7 repelling beads joined by 8 springs

Classical beads a to g move in a plane. Each of the springs ab, bc, bf, cd, cf, de, df, fg has the energy r²/2, and each of the 21 pairs of beads adds 1/r, r being their distance. Springs can cross. Enclose the lowest energy E₀.

Bounds are rounded outwards (lower ones down, upper ones up), the best c down, and energies in other dimensions up. Gaps come from the printed bounds.

For any w > 0, 1/r ≥ m(w) − wr²/2 with m = (3/2)w^(1/3), and equality at w = 1/r³. Giving each pair a weight w leaves Σ m(w) plus a quadratic form in the positions, with the matrix Ω = L − L(w), where L is the springs' graph Laplacian and L(w) that of the weights. So Ω ⪰ 0 proves E₀ ≥ Σ m(w).

Equal weights. The degrees are 1, 3, 3, 3, 1, 4, 1, and det(λ − L) = λ(λ² − 4λ + 2)(λ² − 6λ + 4)(λ² − 6λ + 7). Its lowest nonzero root, 0.5858, must cover the eigenvalue 7w of L(w), so w = 0.08368 (rounded down) and E₀ ≥ 13.77.

Paths. There are 8, 8, 4, 1 pairs at graph distances D = 1, 2, 3, 4. Try w = c/D³. By Cauchy–Schwarz a pair's r² is at most D times the sum of r² along a shortest path, so it loads each spring there by c/D², shared equally among such paths. The loads, divided by c, are
fg: 1 + 3/4 + 2/9 = 1.9722
bf df: 1 + (5/2)/4 + 2/9 + (1/2)/16 = 1.8785
ab de: 1 + 2/4 + 2/9 + 1/16 = 1.7847
bc cd: 1 + (3/2)/4 + 1/9 + (1/2)/16 = 1.5174
cf: 1 + 1/4 = 1.25
Loads up to 1 keep Ω ⪰ 0, so c ≈ 0.5070. The unrounded c gives m ≈ 1.1961, 0.5981, 0.3987, 0.2990 and E₀ ≥ 16.24. Testing Ω directly allows c = 0.5958, for 17.14.

Free weights. E is convex in the Gram matrix of the beads, so its minimum in 6 dimensions is easy to find, and its unrounded distances give the best w, here rounded down.
pairs | D | r | w | m
ab de | 1 | 1.226 | 0.543 | 1.22375
bc cd | 1 | 1.128 | 0.696 | 1.32931
bf df | 1 | 1.305 | 0.45 | 1.14946
cf | 1 | 1.004 | 0.987 | 1.49347
fg | 1 | 1.279 | 0.478 | 1.17283
ac ce | 2 | 2.275 | 0.0848 | 0.65901
af ef | 2 | 2.498 | 0.0641 | 0.60031
bd | 2 | 2.182 | 0.0962 | 0.68731
bg dg | 2 | 2.273 | 0.0851 | 0.65978
cg | 2 | 2.283 | 0.084 | 0.65693
ad be | 3 | 3.381 | 0.0258 | 0.44323
ag eg | 3 | 3.243 | 0.0293 | 0.46243
ae | 4 | 4.550 | 0.0106 | 0.32950
Ω has the diagonal 0.242, 1.104, 0.367, 1.104, 0.242, 1.507, 0.209, and exact elimination finds only the positive pivots 0.242, 0.242, 0.252, 0.810, 0.001, 0.002. So E₀ ≥ 17.3946. Weights of 14 digits (<0.01 s) give 17.398442, and with the best of 150 descents in 2D,
17.398442 ≤ E₀ ≤ 17.398443.

Relative to the upper bound, the gap is 21% with equal weights, 6.7% with paths, 1.5% with the best c and under 0.0001% with free weights. The relaxed optimum spans 2 dimensions (numerically), with Σx² = 12.7, 4.32 along its principal axes. In 1D the best found is 19.925.